Bound states of a waveguide junction with four leads

· · · · · A · ·
· · ↑ · · B C D
· · E F · G · ·
· · · H I J K ·
· · · L M · N ·
↑ · O P Q · R →
S T U V · · · ·
↓ · · · · · · ·

A to V are unit squares. Each arrow continues its row or column to infinity. With hard walls, bound the eigenvalues λₙ of −∇² below the continuum.

Bounds are rounded outwards (lower ones down, upper ones up). Gaps and binding energies come from the printed numbers.

The leads are 1 wide, so the continuum's edge is π² = 9.869604. Cutting off the leads and separating these pieces, with Neumann conditions on all sides that aren't entirely wall, can only lower any level that lies below the edge:

piece | size | hard on | levels/π²
A | 1×1 | left, right, top | too high: 1 + (1/2)² = 5/4
B, S | 1×1 | left | (1/2)² + 0 = 1/4; too high: (1/2)² + 1 = 5/4
CD | 2×1 | right, bottom, top | too high: (1/4)² + 1 = 17/16
EF, LM | 2×1 | left, right | (1/2)² + 0 = 1/4; too high: 1 + 0 = 1
G, N | 1×1 | left, right | too high: 1 + 0 = 1
HIJK | 4×1 | left, right | (1/4)² + 0 = 1/16; (1/2)² + 0 = 1/4; (3/4)² + 0 = 9/16; too high: 1 + 0 = 1
OPQ | 3×1 | left, right | (1/3)² + 0 = 1/9; (2/3)² + 0 = 4/9; too high: 1 + 0 = 1
R | 1×1 | left, bottom | (1/2)² + (1/2)² = 1/2; too high: (1/2)² + (3/2)² = 5/2
T | 1×1 | bottom, top | too high: 0 + 1 = 1
UV | 2×1 | right, bottom | (1/4)² + (1/2)² = 5/16; (3/4)² + (1/2)² = 13/16; too high: (5/4)² + (1/2)² = 29/16

With twelve values below 1, at most twelve levels lie there. Hard walls around HILM (2×2, with 1/2) and OPUV (2×2, with 1/2) prove at least two.

Cut each lead off. A hard wall at the cut raises the levels. A Robin wall with the coefficient κ = √(t − ε), where t is that lead's threshold, can only lower any level that lies below the energy ε. With ε at the edge, finite elements (Lehmann–Goerisch from below, Ritz from above) bracket the count:

lead kept, in widths | Robin levels ≥ | hard levels ≤ | count | time
0 | 3.086, 4.401, 6.131, 6.372, 7.474, 7.818, 8.100, 8.357, 9.620, 10.24 | 3.087, 4.405, 6.361, 7.563, 8.163, 9.068, 9.913 | 6 to 9 | 1.2 s
1/2 | 3.086, 4.403, 6.349, 7.533, 7.581, 8.134, 8.382, 8.916, 9.655, 10.23 | 3.087, 4.404, 6.354, 7.552, 8.154, 8.460, 8.771, 9.639, 9.943 | 8 to 9 | 1.5 s
3/2 | 3.086, 4.403, 6.351, 7.545, 7.910, 8.145, 8.526, 9.128, 9.681, 10.19 | 3.087, 4.404, 6.352, 7.548, 7.963, 8.148, 8.564, 9.253, 9.762, 10.32 | 9 | 1.6 s

Putting ε at each level gives the lower bounds below, and trial tails that decay at the rate κ give the upper ones. Binding is the edge minus the upper bound.

n | κ | lower | upper | binding/edge | gap/binding
1 | 2.604 | 3.08671 | 3.08674 | 68.7% | 0.00044%
2 | 2.337 | 4.40328 | 4.40331 | 55.4% | 0.00055%
3 | 1.875 | 6.35174 | 6.35184 | 35.6% | 0.0028%
4 | 1.523 | 7.54649 | 7.54670 | 23.5% | 0.0090%
5 | 1.39 | 7.93566 | 7.93594 | 19.6% | 0.014%
6 | 1.312 | 8.14666 | 8.14700 | 17.5% | 0.020%
7 | 1.15 | 8.54404 | 8.54476 | 13.4% | 0.054%
8 | 0.8282 | 9.18319 | 9.18337 | 6.95% | 0.026%
9 | 0.4008 | 9.70864 | 9.70886 | 1.63% | 0.14%

So exactly nine levels lie below the edge. The maps give the trial probabilities in percent (uncertified), with the sign of ψ, or ± where both signs matter.

n = 1, with under 1% in the leads:
 ·  ·  ·  ·  · <1  ·  ·
 ·  ·  ·  ·  · <1 <1 <1
 ·  · <1 <1  · <1  ·  ·
 ·  ·  ·  7  8 <1 <1  ·
 ·  ·  · 23 21  · <1  ·
 ·  ·  4 22  9  · <1  ·
<1 <1  3  3  ·  ·  ·  ·

n = 2, with under 1% in the leads:
  ·   ·   ·   ·   ·  <1   ·   ·
  ·   ·   ·   ·   ·  <1  <1  <1
  ·   ·  <1  <1   ·  <1   ·   ·
  ·   ·   ·  −9 −10  −1  <1   ·
  ·   ·   ·  −6  −8   ·  <1   ·
  ·   · +15 +19  <1   ·  <1   ·
 <1  +1 +17 +14   ·   ·   ·   ·

n = 3, with under 1% in the leads:
  ·   ·   ·   ·   ·  <1   ·   ·
  ·   ·   ·   ·   ·  <1  <1  <1
  ·   ·  <1  +2   ·  +1   ·   ·
  ·   ·   · +14 +16  +4  <1   ·
  ·   ·   ·  ±7  ±7   ·  <1   ·
  ·   ·  +5 ±12 −14   ·  <1   ·
 <1  +1 +13  +4   ·   ·   ·   ·

n = 4, with under 1% in the leads:
  ·   ·   ·   ·   ·  +1   ·   ·
  ·   ·   ·   ·   · +12  +3  <1
  ·   ·  −1  −2   · +14   ·   ·
  ·   ·   ·  −5  ±4 +38 +13   ·
  ·   ·   ·  −1  <1   ·  +3   ·
  ·   ·  <1  +1  +1   ·  <1   ·
 <1  <1  −1  <1   ·   ·   ·   ·

n = 5, with 22% in the leads:
  ·   ·   ·   ·   ·  <1   ·   ·
  ·   ·   ·   ·   ·  <1  <1  <1
  ·   ·  <1  <1   ·  <1   ·   ·
  ·   ·   ·  −1  <1  <1  <1   ·
  ·   ·   ·  <1  <1   ·  <1   ·
  ·   ·  <1  −1  <1   ·  <1   ·
+58 +17  +1  <1   ·   ·   ·   ·

n = 6, with under 1% in the leads:
  ·   ·   ·   ·   ·  +7   ·   ·
  ·   ·   ·   ·   · +50 +15  +1
  ·   ·  +1  +2   ·  ±5   ·   ·
  ·   ·   ·  +2  −2  −8  −5   ·
  ·   ·   ·  <1  <1   ·  −2   ·
  ·   ·  <1  <1  <1   ·  <1   ·
 <1  <1  <1  <1   ·   ·   ·   ·

n = 7, with 11% in the leads:
  ·   ·   ·   ·   ·  <1   ·   ·
  ·   ·   ·   ·   ·  −1  <1  <1
  ·   · +30 +29   ·  <1   ·   ·
  ·   ·   ·  +6  −2  +2  +3   ·
  ·   ·   ·  ±1  −4   ·  +1   ·
  ·   ·  <1  +4  +1   ·  +1   ·
 +1  <1  −3  <1   ·   ·   ·   ·

n = 8, with 26% in the leads:
  ·   ·   ·   ·   ·  <1   ·   ·
  ·   ·   ·   ·   ·  +1  <1  <1
  ·   ·  −1  <1   ·  −1   ·   ·
  ·   ·   ·  +1  −2  −3  +2   ·
  ·   ·   ·  +1  <1   · +20   ·
  ·   ·  <1  <1  <1   · +42   ·
 <1  <1  <1  <1   ·   ·   ·   ·

n = 9, with 18% in the leads:
  ·   ·   ·   ·   ·  <1   ·   ·
  ·   ·   ·   ·   ·  <1  <1  <1
  ·   ·  +9  ±1   ·  <1   ·   ·
  ·   ·   ·  −9  ±1  <1  <1   ·
  ·   ·   ·  ±2 +14   ·  <1   ·
  ·   ·  ±2 −14  +4   ·  <1   ·
 −1  +5 +18  ±2   ·   ·   ·   ·